How much do the electrons of the protactinium atom repel?

The protactinium atom has 91 electrons and a fixed nucleus, with H = Σᵢ(−½∇ᵢ² − 91/rᵢ) + W (continuum, nonrelativistic, atomic units), where W sums 1/rᵢⱼ over 4095 pairs. Bound ⟨W⟩ and ⟨Σ1/rᵢ⟩ in an exact ground state, of energy E.

Bounds are rounded outwards (lower ones down, upper ones up). The gap and percentages come from the printed numbers.

The Hartree–Fock determinant [Rn] 5f³ 6d 7s ⁶L° gives E ≤ −25007. So for any number t, a lower bound L on H + tW gives, in the ground state, t⟨W⟩ ≥ L − E ≥ L + 25007. Smearing the 91 electrons to Gaussians of width s lowers their repulsion, and their difference from a screening charge (charges q shaped like exp(−r²/a²)) has a positive Coulomb energy. Dropping that square gives Onsager's inequality W ≥ Σᵢu(rᵢ) − D, with u(r) = maxₛ[Σq erf(r/√(a² + s²))/r − 1/(√(2π)s)] and D = ΣΣqq′/√(π(a² + a′²)). That leaves independent electrons, whose lowest levels we add up. At t = 0, (q, a) = (4, 0.024), (15.9, 0.09), (38.6, 0.28), (30.5, 0.95) gives D ≤ 9704.83 (the unrounded sum of self-energies near 266, 1121, 2123, 391 and cross terms near 770, 620, 145, 2355, 573, 1341). At a few radii, with one term for each Gaussian and the smeared electron's self-energy last, adding the terms as rounded:

r | best s | u(r) | screened charge 91 − ru
0.01 | 0.012 | 161 + 197 + 155 + 36 − 33 = 516 | 85.8
0.03 | 0.017 | 113 + 189 + 155 + 36 − 23 = 470 | 76.9
0.1 | 0.036 | 40.0 + 136.0 + 148.1 + 36.1 − 11.1 = 349.1 | 56.1
0.3 | 0.084 | 13.3 + 53.0 + 109.8 + 34.9 − 4.7 = 206.3 | 29.1
1 | 0.30 | 4.00 + 15.90 + 38.58 + 25.75 − 1.33 = 82.90 | 8.1
3 | 1.2 | 1.33 + 5.30 + 12.86 + 10.11 − 0.33 = 29.27 | 3.2
10 | 4.2 | 0.400 + 1.589 + 3.857 + 3.047 − 0.095 = 8.798 | 3.0

Lower bounds on the filled levels of −½∇² − 91/r + u are 1s² −3639.61, 2s² −634.96, 2p⁶ −615.96, 3s² −160.96, 3p⁶ −151.24, 3d¹⁰ −132.68, 4s² −40.92, 4p⁶ −36.37, 4d¹⁰ −27.78, 4f¹⁴ −15.82, 5s² −9.12, 5p⁶ −7.32, 5d¹⁰ −4.14, 6s² −1.56, 6p⁶ −1.12, 5f⁵ −0.59, so E ≥ −15716.75 − 9704.83 ≥ −25422. That gap, 415 or 1.7% of the upper bound's size, gets divided by t, so t can't be small, while a large t distorts the atom.

The ground state's kinetic energy is |E| (virial theorem), so rescaling it gives the sharper 2|E| − t⟨W⟩ ≤ 2√(|E||L|). As |E| − √(|E||L|) grows with |E| here, 25007 may stand for |E|. The table shows both versions.

t | L | ⟨W⟩, plain | ⟨W⟩, rescaled
−1 | −38259 | ≤ 13252 | ≤ 11849
−0.7 | −33727 | ≤ 12458 | ≤ 11528
−0.5 | −31014 | ≤ 12014 | ≤ 11369
−0.3 | −28561 | ≤ 11847 | ≤ 11454
−0.2 | −27436 | ≤ 12145 | ≤ 11864
−0.15 | −26901 | ≤ 12627 | ≤ 12397
−0.07 | −26086 | ≤ 15415 | ≤ 15252
0.07 | −24807 | ≥ 2857 | ≥ 2862
0.15 | −24157 | ≥ 5666 | ≥ 5715
0.2 | −23780 | ≥ 6135 | ≥ 6212
0.3 | −23088 | ≥ 6396 | ≥ 6524
0.5 | −21915 | ≥ 6184 | ≥ 6387
0.7 | −20986 | ≥ 5744 | ≥ 5995

At t = −0.5, with u and D multiplied by 0.5, (q, a) = (2.4, 0.018), (9.7, 0.059), (30.8, 0.16), (48, 0.41) gives 0.5D ≤ 6833.63 (the unrounded sum of self-energies near 63.8, 318, 1183, 1121 and cross terms near 213, 259, 158, 988, 634, 1895) and, per electron, the lower bounds 1s² −3843.00, 2s² −793.25, 2p⁶ −782.51, 3s² −276.38, 3p⁶ −270.26, 3d¹⁰ −258.56, 4s² −123.63, 4p⁶ −120.25, 4d¹⁰ −113.77, 4f¹⁴ −104.65, 5s² −66.96, 5p⁶ −65.12, 5d¹⁰ −61.66, 5f¹³ −56.92, so H + tW ≥ −24180.24 − 6833.63 ≥ −31014. Hence ⟨W⟩ ≤ 2(25007 − √(25007 × 31014))/(−0.5) ≤ 11369.

At t = 0.3, with u and D multiplied by 1.3, (q, a) = (4.4, 0.026), (16.6, 0.098), (34.6, 0.33), (15.3, 1.1) gives 1.3D ≤ 9118.39 (the unrounded sum of self-energies near 386, 1458, 1881, 110 and cross terms near 1057, 675, 89.7, 2447, 337, 676) and, per electron, the lower bounds 1s² −3565.06, 2s² −583.90, 2p⁶ −560.51, 3s² −131.80, 3p⁶ −120.62, 3d¹⁰ −99.29, 4s² −25.34, 4p⁶ −20.69, 4d¹⁰ −12.15, 5s² −2.91, 5p⁶ −1.57, 4f¹⁴ −1.12, 6s² −0.02, 11 at the edge of the continuum −0.01, 6p⁶ −0.01, 7s² −0.01, 8s² −0.01, so H + tW ≥ −13968.69 − 9118.39 ≥ −23088. Hence ⟨W⟩ ≥ 2(25007 − √(25007 × 23088))/0.3 ≥ 6524.

So 6524 ≤ ⟨W⟩ ≤ 11369, around the determinant's 9342. The width is 52% of that value and 12 times the energy gap, and rescaling removed 11% of the plain interval. The virial theorem also gives 91⟨Σ1/rᵢ⟩ = ⟨W⟩ + 2|E|, so ⟨Σ1/rᵢ⟩ is between (6524 + 50014)/91 ≥ 621 and (11369 + 50844)/91 ≤ 684. The determinant has 2 × 90.4 + 2 × 21.5 + 6 × 21.5 + 2 × 8.4 + 6 × 8.4 + 10 × 8.3 + 2 × 3.8 + 6 × 3.7 + 10 × 3.6 + 14 × 3.3 + 2 × 1.7 + 6 × 1.7 + 10 × 1.4 + 3 × 0.9 + 2 × 0.7 + 6 × 0.6 + 1 × 0.4 + 1 × 0.2 ≈ 651, subshell by subshell. The ratio of repulsion to nuclear attraction, ⟨W⟩/(⟨W⟩ + 2|E|), lies between 0.113 and 0.186, where Thomas–Fermi theory has 1/7.